Cutting a benzenoid C₂₁H₁₃ cation of five rings into fragments: lower bounds in the Hubbard model

The neutral parent is C₂₁H₁₃, with the SMILES [CH]1C=CC=C2C=C3C(=CC4=CC=CC5=CC=CC3=C54)C=C12. Its 21 carbons, numbered in that order, have one π orbital each, and the 25 bonds are 1–2–…–19, 20–21, 1–21, 5–21, 7–18, 8–20, 10–19 and 14–19. The Hamiltonian is H = −t Σ hᵢⱼ + U Σ nᵢ↑nᵢ↓, where hᵢⱼ = Σσ (c†ᵢσ cⱼσ + h.c.) hops along a bond. Here t = 1 and U = 4, so energies are in units of t.

We bound E₀, the lowest energy of this finite lattice model with 20 π electrons, using interacting pieces of at most six atoms.

Bounds are rounded outwards (lower ones down, upper ones up), unless marked “about”. Gaps and percentages come from the printed numbers.

From above, the best determinant found, which breaks spin symmetry with |n↑ − n↓| up to 0.77, gives −12.245 and a matrix-product state of bond dimension 300 gives E₀ ≤ −15.287, with a hopping energy of −24.2. For a lower bound, put xᵢ = nᵢ − 1 and qᵢ = xᵢ²/2. Since Σxᵢ = −1, the on-site terms equal 4Σqᵢ − 2, and any multiple μ(Σxᵢ + 1) can be subtracted. If H is cut into pieces, E₀ is at least the sum of their lowest eigenvalues, each taken over all electron numbers N and spins S (Anderson's bound).

Start with the bonds. Each term is shared equally among those of the 25 pieces that contain it. Here μ = −2.4, which leaves a constant of 0.4. Like pieces share a row.

piece | how many | N, S | energy ≥
−h₁₂ + 2(q₁ + q₂) + 1.2(x₁ + x₂) | 7 | 2, 0 | −1.237
−h₁,₂₁ + 2q₁ + (4/3)q₂₁ + 1.2x₁ + 0.8x₂₁ | 12 | 2, 0 | −1.350
−h₅,₂₁ + (4/3)(q₅ + q₂₁) + 0.8(x₅ + x₂₁) | 6 | 2, 0 | −1.442

So E₀ ≥ 0.4 − 7×1.237 − 12×1.350 − 6×1.442 = −33.111. The pieces' ground states disagree: ⟨q₁⟩ is 0.138 in {1, 2} but 0.158 in {1, 21} (the trial state has 0.110). Moving a little of a term to the piece where it contributes the higher energy raises the sum.

The next table tunes the shares, then adds a free-electron piece that spans the whole graph (its minimum is −Σ|one-electron levels|), and then lets overlapping pieces trade terms Sᵢ·Sⱼ, xᵢxⱼ and longer hops that cancel in the sum. Each entry has its own tuned μ.

pieces | how many | atoms in each | equal | tuned | free piece | trades | gap/hopping energy | seconds
bonds | 25 | 2 | −33.04 | −32.88 | −25.15 | −25.15 | 41% | 6.3
stars (an atom and its neighbours) | 21 | 3–4 | −20.66 | −18.76 | −18.76 | −18.59 | 14% | 10
connected triples | 37 | 3 | −22.90 | −21.64 | −20.91 | −20.58 | 22% | 18
hexagons | 5 | 6 | −18.70 | −18.62 | −18.47 | −18.28 | 12% | 18
connected sets of four | 63 | 4 | −22.63 | −18.34 | −18.34 | −17.86 | 11% | 190
bonds with all their neighbours | 25 | 4–6 | −20.21 | −17.78 | −17.78 | −17.21 | 7.9% | 130

For the bonds with all their neighbours, the three steps remove 49%, 0% and 12% of the equal shares' gap. The connected sets of four end above the hexagons, although the latter have up to six atoms. Without the free piece, the tuned bonds do worse than simply dropping U, which gives about −29.25.

Here is a whole certificate on the hexagons, with the shares from the column “free piece” rounded. Here μ = −1.2, which leaves a constant of −0.8. A piece's slack is its mean in the trial state less its bound.

piece | copies | N, S | energy ≥ | slack
−(h₁₂ + h₂₃ + h₃₄) − 0.9(h₁,₂₁ + h₄₅) − 0.5h₅,₂₁ + 4(q₁ + q₂ + q₃ + q₄) + 2.1(q₅ + q₂₁) + 1.2(x₁ + x₂ + x₃ + x₄) + 0.8(x₅ + x₂₁) | 1 | 5, 1/2 | −3.445 | 0.458
−0.8(h₅₆ + h₆₇) − 0.4(h₅,₂₁ + h₇₈) − 0.9(h₈,₂₀ + h₂₀,₂₁) + 1.9(q₅ + q₈ + q₂₁) + 4(q₆ + q₂₀) + 2q₇ + 0.4(x₅ + x₂₁) + 1.2(x₆ + x₂₀) + 0.6(x₇ + x₈) | 1 | 6, 0 | −2.838 | 0.650
−0.4(h₇₈ + h₁₀,₁₉ + h₁₈,₁₉) − 0.6h₇,₁₈ − 0.9h₈₉ − 0.8h₉,₁₀ + 2q₇ + 2.1q₈ + 4q₉ + 1.9(q₁₀ + q₁₈) + 1.2q₁₉ + 0.6(x₇ + x₈ + x₁₈) + 1.2x₉ + 0.5x₁₀ + 0.4x₁₉ | 1 | 6, 0 | −2.345 | 0.742
−0.9(h₁₀,₁₁ + h₁₃,₁₄) − 0.4(h₁₀,₁₉ + h₁₄,₁₉) − (h₁₁,₁₂ + h₁₂,₁₃) + 2.1q₁₀ + 4(q₁₁ + q₁₂ + q₁₃) + 2q₁₄ + 1.5q₁₉ + 0.7x₁₀ + 1.2(x₁₁ + x₁₂ + x₁₃) + 0.6x₁₄ + 0.4x₁₉ | 1 | 5, 1/2 | −3.006 | 0.438
−0.9h₁₄,₁₅ − 0.4h₁₄,₁₉ − (h₁₅,₁₆ + h₁₆,₁₇) − 0.8h₁₇,₁₈ − 0.3h₁₈,₁₉ + 2q₁₄ + 4(q₁₅ + q₁₆ + q₁₇) + 2.1q₁₈ + 1.3q₁₉ + 0.6(x₁₄ + x₁₈) + 1.2(x₁₅ + x₁₆ + x₁₇) + 0.4x₁₉ | 1 | 5, 1/2 | −2.832 | 0.425
−0.1(h₁,₂₁ + h₄₅ + h₅,₂₁ + h₈₉ + h₈,₂₀ + h₁₀,₁₁ + h₁₃,₁₄ + h₁₄,₁₅ + h₂₀,₂₁) − 0.2(h₅₆ + h₆₇ + h₇₈ + h₉,₁₀ + h₁₀,₁₉ + h₁₄,₁₉ + h₁₇,₁₈) − 0.4h₇,₁₈ − 0.3h₁₈,₁₉ | 1 | free | −3.357 | 0.622

So E₀ ≥ −0.8 − 3.445 − 2.838 − 2.345 − 3.006 − 2.832 − 3.357 = −18.623. The slacks add up to 3.335, which is this certificate's gap up to rounding, and 22% of that lies in the piece on {7, 8, 9, 10, 18, 19}. The best entry in the table of all the cuts gives −17.21 ≤ E₀ ≤ −15.287.